Free energy of the Ising model with couplings of both signs in a field on the triangular lattice with two types of bond

The infinite triangular lattice has sites A and B in each cell (x,y). With a bare letter meaning cell 0, the bonds of type 1 are the translates of A–A(0,1), A–B, A–B(0,−1) and B–B(0,1); those of type 2 are the translates of A–B(−1,0) and A–B(−1,−1). Each site has a spin + or −, and δᵢⱼ is 1 for equal spins and 0 otherwise, while uᵢ is 1 for + and 0 for −. The Boltzmann weight has a factor (8/7)^δᵢⱼ for each bond of type 1, (1/2)^δᵢⱼ for each bond of type 2 and 5^uᵢ for each site. Up to a shift of the energy's zero, that is H = −ΣJσᵢσⱼ − hΣσᵢ with βJ₁ = 0.067, βJ₂ = −0.347 and βh = 0.805. Z sums these weights on a box of N sites with free boundaries. Bound p = lim (ln Z)/N, which is −βf per site.

Bounds are rounded outwards (lower ones down, upper ones up). Gaps and percentages come from the printed numbers.

Give the states +, − independent probabilities (10/13, 3/13) on every site. By Gibbs–Bogoliubov, p is at least any state's entropy plus its mean log weight, here 0.5402 + (218/169) ln(8/7) + (109/169) ln(1/2) + (10/13) ln 5, so p ≥ 1.5034.

Order the sites by y, then x, then letter, and write the weight as a product of one factor W per site, which depends on that site and on a few earlier ones, its shield. Summing over the last site turns its W into a number R(shield), and so on backwards, so each site multiplies Z by between min R and max R. Moving a positive factor from some sites in one W to their translates in another leaves p unchanged, and can make R more even. Each site is numbered 0, and its shield 1, 2, … is the first k of its list, but always includes those before the semicolon, with which it interacts.
A: B(−1,0), B(0,−1), A(0,−1), B(−1,−1); B(1,−1), A(1,−1), B(−2,0), A(−1,0), B(2,−1), A(2,−1)
B: A, B(0,−1); B(1,−1), B(−1,0), A(1,−1), B(2,−1), A(2,−1), B(−2,0), A(−1,0), B(3,−1)

With nothing moved, only the sites that interact with site 0 matter.
A: W = (8/7)^(δ₀₂ + δ₀₃) · (1/2)^(δ₀₁ + δ₀₄) · 5^u₀, so R(++++) = 129/49, R(+++−) = R(−+++) = 369/98, R(++−+) = R(+−++) = 18/7, R(+−−+) = 5/4 + 64/49 = 501/196, R(+−−−) = R(−−−+) = 309/98, R(−++−) = 320/49 + 1/4 = 1329/196, R(−+−−) = R(−−+−) = 6, R(−−−−) = 261/49, and otherwise R = 24/7.
B: W = (8/7)^(δ₀₁ + δ₀₂) · 5^u₀, so R(++) = 320/49 + 1 = 369/49, R(+−) = R(−+) = 40/7 + 8/7 = 48/7, R(−−) = 5 + 64/49 = 309/49.
Hence 501/196 × 309/49 ≤ e^(2p) ≤ 1329/196 × 369/49, and 1.390 ≤ p ≤ 1.967.

At k = 2, move factors from 1,4 of A to 0,2 of B; 1 of A to 0 of B; 2 of A to 0 of B; 4 of A to 0 of B; 1 of B to 0 of A and 2 of B to 0 of B.
A: W = (8/7)^(δ₀₂ + δ₀₃) · (1/2)^(δ₀₁ + δ₀₄) · 5^u₀ · (22/25)^δ₁₄ · (17/11)^(u₁ + u₄) · (31/35)^u₂ · (17/16)^u₀, so R(++++) = 5.091, R(+++−) = R(−+++) = 5.433, R(++−+) = 4.953, R(++−−) = R(−+−+) = 4.1554 + 0.7822 ≈ 4.938, R(+−++) = 5.592, R(+−+−) = R(−−++) = 5.575, R(+−−+) = 5.537, R(+−−−) = R(−−−+) = 5.114, R(−++−) = 5.408 + 0.195 = 5.603, R(−+−−) = 4.955, R(−−+−) = 5.594, R(−−−−) = 4.962.
B: W = (8/7)^(δ₀₁ + δ₀₂) · 5^u₀ · (25/22)^δ₀₂ · (11/17)^(2u₀) · (35/31)^u₀ · (16/17)^u₁ · (9/8)^(u₀ − u₂), so R(++) = 3.3017 + 0.8366 ≈ 4.138, R(+−) = 2.860 + 1.222 = 4.082, R(−+) = 3.0695 + 1.0159 ≈ 4.085, R(−−) = 2.659 + 1.484 = 4.143.
Hence, rounding outwards, 4.937 × 4.082 ≤ e^(2p) ≤ 5.604 × 4.144, and 1.501 ≤ p ≤ 1.573.

Next, arbitrary moved factors are optimized for each side separately, the lower one by a local search. The upper bound is then the Markov entropy decomposition, which replaces the entropy per site by that of a site given its shield. Gaps are relative to Δ = p − 1.2848, the gain over uniformly random states, which is 0.254 at the midpoint of the best bounds.
k | shield states | p ≥ | p ≤ | gap/Δ | time
2 | 20 | 1.527 | 1.547 | 7.9% | 0.1 s
3 | 24 | 1.528 | 1.544 | 6.3% | 0.1 s
4 | 32 | 1.5336 | 1.5411 | 3.0% | 0.1 s
5 | 64 | 1.53820 | 1.53891 | 0.28% | 0.2 s
6 | 128 | 1.53844 | 1.53882 | 0.15% | 0.2 s
7 | 256 | 1.53852 | 1.53871 | 0.075% | 0.3 s
8 | 512 | 1.538565 | 1.538613 | 0.019% | 0.5 s
9 | 1,024 | 1.538581 | 1.538604 | 0.0091% | 0.9 s
10 | 2,048 | 1.538584 | 1.538597 | 0.0051% | 5 s

Adding B(1,−1) for A and A(1,−1) for B at k = 5 divides the gap by 11, while adding B(1,−1) for B at k = 3 removes 20% of it. The Bethe approximation, 1.5356, lies 1.2% of Δ below the best lower bound. At k = 8, the upper bound is 1.967 with nothing moved, 1.5707 with one-site factors, 1.54020 with pairs, 1.538622 with triples and 1.538613 with four-site factors, as with all factors.

The local distribution that attains the k = 10 upper bound has, uncertified, ⟨δᵢⱼ⟩ = 0.641 on type 1, ⟨δᵢⱼ⟩ = 0.513 on type 2 and ⟨uᵢ⟩ = 0.730, against 0.645, 0.645 and 0.769 in the product state. With the weight 5^(uᵢ) changed to w^(uᵢ), the bounds on p are these.
w | product state ≥ | k = 8 ≥ | k = 8 ≤
2 | 0.868 | 0.93169 | 0.93188
3 | 1.133 | 1.18499 | 1.18512
4 | 1.337 | 1.379345 | 1.379419
5 | 1.503 | 1.538565 | 1.538613
6 | 1.644 | 1.674111 | 1.674144
8 | 1.876 | 1.897670 | 1.897686
15 | 2.414 | 2.4234530 | 2.4234557